How much do the electrons of U¹⁶⁺ repel?

The uranium ion U¹⁶⁺ has 76 electrons and a fixed nucleus, with H = Σᵢ(−½∇ᵢ² − 92/rᵢ) + W (continuum, nonrelativistic, atomic units), where W sums 1/rᵢⱼ over 2850 pairs. Bound ⟨W⟩ and ⟨Σ1/rᵢ⟩ in an exact ground state, of energy E.

Bounds are rounded outwards (lower ones down, upper ones up). The gap and percentages come from the printed numbers.

The Hartree–Fock determinant [Xe] 4f¹⁴ 5d⁸ ³F gives E ≤ −25590. So for any number t, a lower bound L on H + tW gives, in the ground state, t⟨W⟩ ≥ L − E ≥ L + 25590. Smearing the 76 electrons to Gaussians of width s lowers their repulsion, and their difference from a screening charge (charges q shaped like exp(−r²/a²)) has a positive Coulomb energy. Dropping that square gives Onsager's inequality W ≥ Σᵢu(rᵢ) − D, with u(r) = maxₛ[Σq erf(r/√(a² + s²))/r − 1/(√(2π)s)] and D = ΣΣqq′/√(π(a² + a′²)). That leaves independent electrons, whose lowest levels we add up. At t = 0, (q, a) = (3.4, 0.022), (13.3, 0.078), (32.6, 0.23), (26.6, 0.59) gives D ≤ 9010.36 (the unrounded sum of self-energies near 210, 905, 1843, 478 and cross terms near 630, 541, 173, 2014, 671, 1545). At a few radii, with one term for each Gaussian and the smeared electron's self-energy last, adding the terms as rounded:

r | best s | u(r) | screened charge 92 − ru
0.01 | 0.012 | 145 + 189 + 160 + 51 − 33 = 512 | 86.9
0.03 | 0.017 | 99 + 180 + 159 + 51 − 23 = 466 | 78.0
0.1 | 0.036 | 34.0 + 119.7 + 148.8 + 50.3 − 11.1 = 341.7 | 57.8
0.3 | 0.084 | 11.3 + 44.3 + 99.6 + 46.4 − 4.7 = 196.9 | 32.9
1 | 0.32 | 3.40 + 13.30 + 32.59 + 25.67 − 1.25 = 73.71 | 18.3

Lower bounds on the filled levels of −½∇² − 92/r + u are 1s² −3735.38, 2s² −662.83, 2p⁶ −643.68, 3s² −177.43, 3p⁶ −167.62, 3d¹⁰ −148.78, 4s² −54.14, 4p⁶ −49.51, 4d¹⁰ −40.71, 4f¹⁴ −28.45, 5s² −20.25, 5p⁶ −18.34, 5d⁸ −14.91, so E ≥ −16987.44 − 9010.36 ≥ −25998. That gap, 408 or 1.6% of the upper bound's size, gets divided by t, so t can't be small, while a large t distorts the atom.

The ground state's kinetic energy is |E| (virial theorem), so rescaling it gives the sharper 2|E| − t⟨W⟩ ≤ 2√(|E||L|). As |E| − √(|E||L|) grows with |E| here, 25590 may stand for |E|. The table shows both versions.

t | L | ⟨W⟩, plain | ⟨W⟩, rescaled
−1 | −36565 | ≤ 10975 | ≤ 9999
−0.95 | −35943 | ≤ 10898 | ≤ 9975
−0.7 | −32976 | ≤ 10552 | ≤ 9884
−0.5 | −30777 | ≤ 10374 | ≤ 9896
−0.3 | −28739 | ≤ 10497 | ≤ 10193
−0.2 | −27782 | ≤ 10960 | ≤ 10735
−0.1 | −26868 | ≤ 12780 | ≤ 12625
0.07 | −25417 | ≥ 2471 | ≥ 2475
0.15 | −24782 | ≥ 5386 | ≥ 5429
0.2 | −24402 | ≥ 5940 | ≥ 6010
0.3 | −23693 | ≥ 6323 | ≥ 6445
0.5 | −22499 | ≥ 6182 | ≥ 6380
0.7 | −21562 | ≥ 5754 | ≥ 6000

At t = −0.7, with u and D multiplied by 0.3, (q, a) = (2.8, 0.019), (11.5, 0.064), (34.3, 0.17), (27.3, 0.36) gives 0.3D ≤ 3619.78 (the unrounded sum of self-energies near 49.4, 247, 828, 248 and cross terms near 163, 190, 71.8, 735, 291, 796) and, per electron, the lower bounds 1s² −4054.61, 2s² −915.46, 2p⁶ −908.66, 3s² −364.05, 3p⁶ −360.09, 3d¹⁰ −352.58, 4s² −187.98, 4p⁶ −185.70, 4d¹⁰ −181.41, 4f¹⁴ −175.53, 5s² −114.05, 5p⁶ −112.75, 5d⁸ −110.35, so H + tW ≥ −29355.62 − 3619.78 ≥ −32976. Hence ⟨W⟩ ≤ 2(25590 − √(25590 × 32976))/(−0.7) ≤ 9884.

At t = 0.3, with u and D multiplied by 1.3, (q, a) = (4.3, 0.025), (17, 0.097), (35.2, 0.33), (15, 1.1) gives 1.3D ≤ 9374.63 (the unrounded sum of self-energies near 384, 1545, 1947, 106 and cross terms near 1070, 671, 86.0, 2552, 339, 674) and, per electron, the lower bounds 1s² −3645.09, 2s² −598.17, 2p⁶ −574.47, 3s² −135.43, 3p⁶ −124.03, 3d¹⁰ −102.28, 4s² −26.24, 4p⁶ −21.49, 4d¹⁰ −12.75, 5s² −3.17, 5p⁶ −1.80, 4f¹⁴ −1.44, 6s² −0.07, 6p⁶ −0.02, so H + tW ≥ −14317.66 − 9374.63 ≥ −23693. Hence ⟨W⟩ ≥ 2(25590 − √(25590 × 23693))/0.3 ≥ 6445.

So 6445 ≤ ⟨W⟩ ≤ 9884, around the determinant's 8717. The width is 39% of that value and 8.4 times the energy gap, and rescaling removed 15% of the plain interval. The virial theorem also gives 92⟨Σ1/rᵢ⟩ = ⟨W⟩ + 2|E|, so ⟨Σ1/rᵢ⟩ is between (6445 + 51180)/92 ≥ 626 and (9884 + 51996)/92 ≤ 673. The determinant has 2 × 91.4 + 2 × 21.7 + 6 × 21.7 + 2 × 8.6 + 6 × 8.5 + 10 × 8.5 + 2 × 3.9 + 6 × 3.8 + 10 × 3.6 + 14 × 3.4 + 2 × 1.8 + 6 × 1.8 + 8 × 1.6 ≈ 651, subshell by subshell. The ratio of repulsion to nuclear attraction, ⟨W⟩/(⟨W⟩ + 2|E|), lies between 0.110 and 0.162.